Particular solutions in a convex triangle

The vertices are A(0, 0), B(5, 0) and C(0, 3), anticlockwise. Enclose the lowest eigenvalues of the continuum −∇² with hard walls.

Bounds are rounded outwards (lower ones down, upper ones up), and the relative error ε is rounded up.

In polar coordinates about a corner, with θ = 0 on the next side and continuous across the polygon, write [ν] = J_ν(1.87r) sin νθ. If ν is a multiple of 180°/angle, this vanishes on both adjacent sides. The sum u of the terms below solves −∇²u = 1.87²u exactly, and is fitted to be small on the walls. Every fit starts from an accurate finite-element estimate of the level.

corner | angle | terms | r, θ at (1.2, 1) | value there
A | 90° | 1.68[2] + 0.44[4] + 0.74[6] − 0.56[8] | 1.562, 39.8° | 0.813
B | 30.96° | 0.02[5.813] | 3.929, 16.2° | 0.007
C | 59.04° | 0.41[3.049] − 0.24[6.098] | 2.332, 31.0° | 0.179

side | u at its midpoint, corner by corner | proved bound on its size along the side
AB | −0.0019 | 0.0079
BC | −0.0039 | 0.014
CA | −0.00019 | 0.0015

On the disc of radius 1 about (1.2, 1), the angular mean of u is 0.999 J₀(1.87r), whose square integrates to 0.999²π×1²(J₀² + J₁²), with J₀ = 0.299 and J₁ = 0.582 at the rim. So ‖u‖ ≥ 1.15. Then ε = (wall maximum)√area/‖u‖ ≤ 0.014√7.5/1.15 ≤ 0.034, and Moler–Payne puts a level between 1.87²/(1 ± ε), in [3.38, 3.62]. It is λ₁, since finite elements prove λ₂ ≥ 6.51. Longer sums, with the wavenumber refitted, give:

terms | relative error ε | lower | upper | time
8 | 0.020 | 3.44 | 3.59 | 50 ms
16 | 6.2×10⁻⁵ | 3.51025 | 3.51070 | 0.1 s
24 | 1.9×10⁻⁷ | 3.5104752 | 3.5104766 | 0.1 s

With one corner left out and all 24 terms placed at the others, ε is 9.1×10⁻⁶ without C (ν = 3.049), 6.2×10⁻⁸ without B (ν = 5.813) and 3.6×10⁻¹⁰ without A (ν = 2).

Higher levels are enclosed in the same way, and numbered by finite-element bounds on their neighbours.

level | the one before ≤ | the next ≥ | ε, 24 terms | enclosure
2 | 3.52 | 9.37 | 3.3×10⁻⁶ | 6.574138 to 6.574182
3 | 6.58 | 10.4 | 1.6×10⁻⁵ | 9.50509 to 9.50540
4 | 9.51 | 13.8 | 2.9×10⁻⁵ | 10.64579 to 10.64642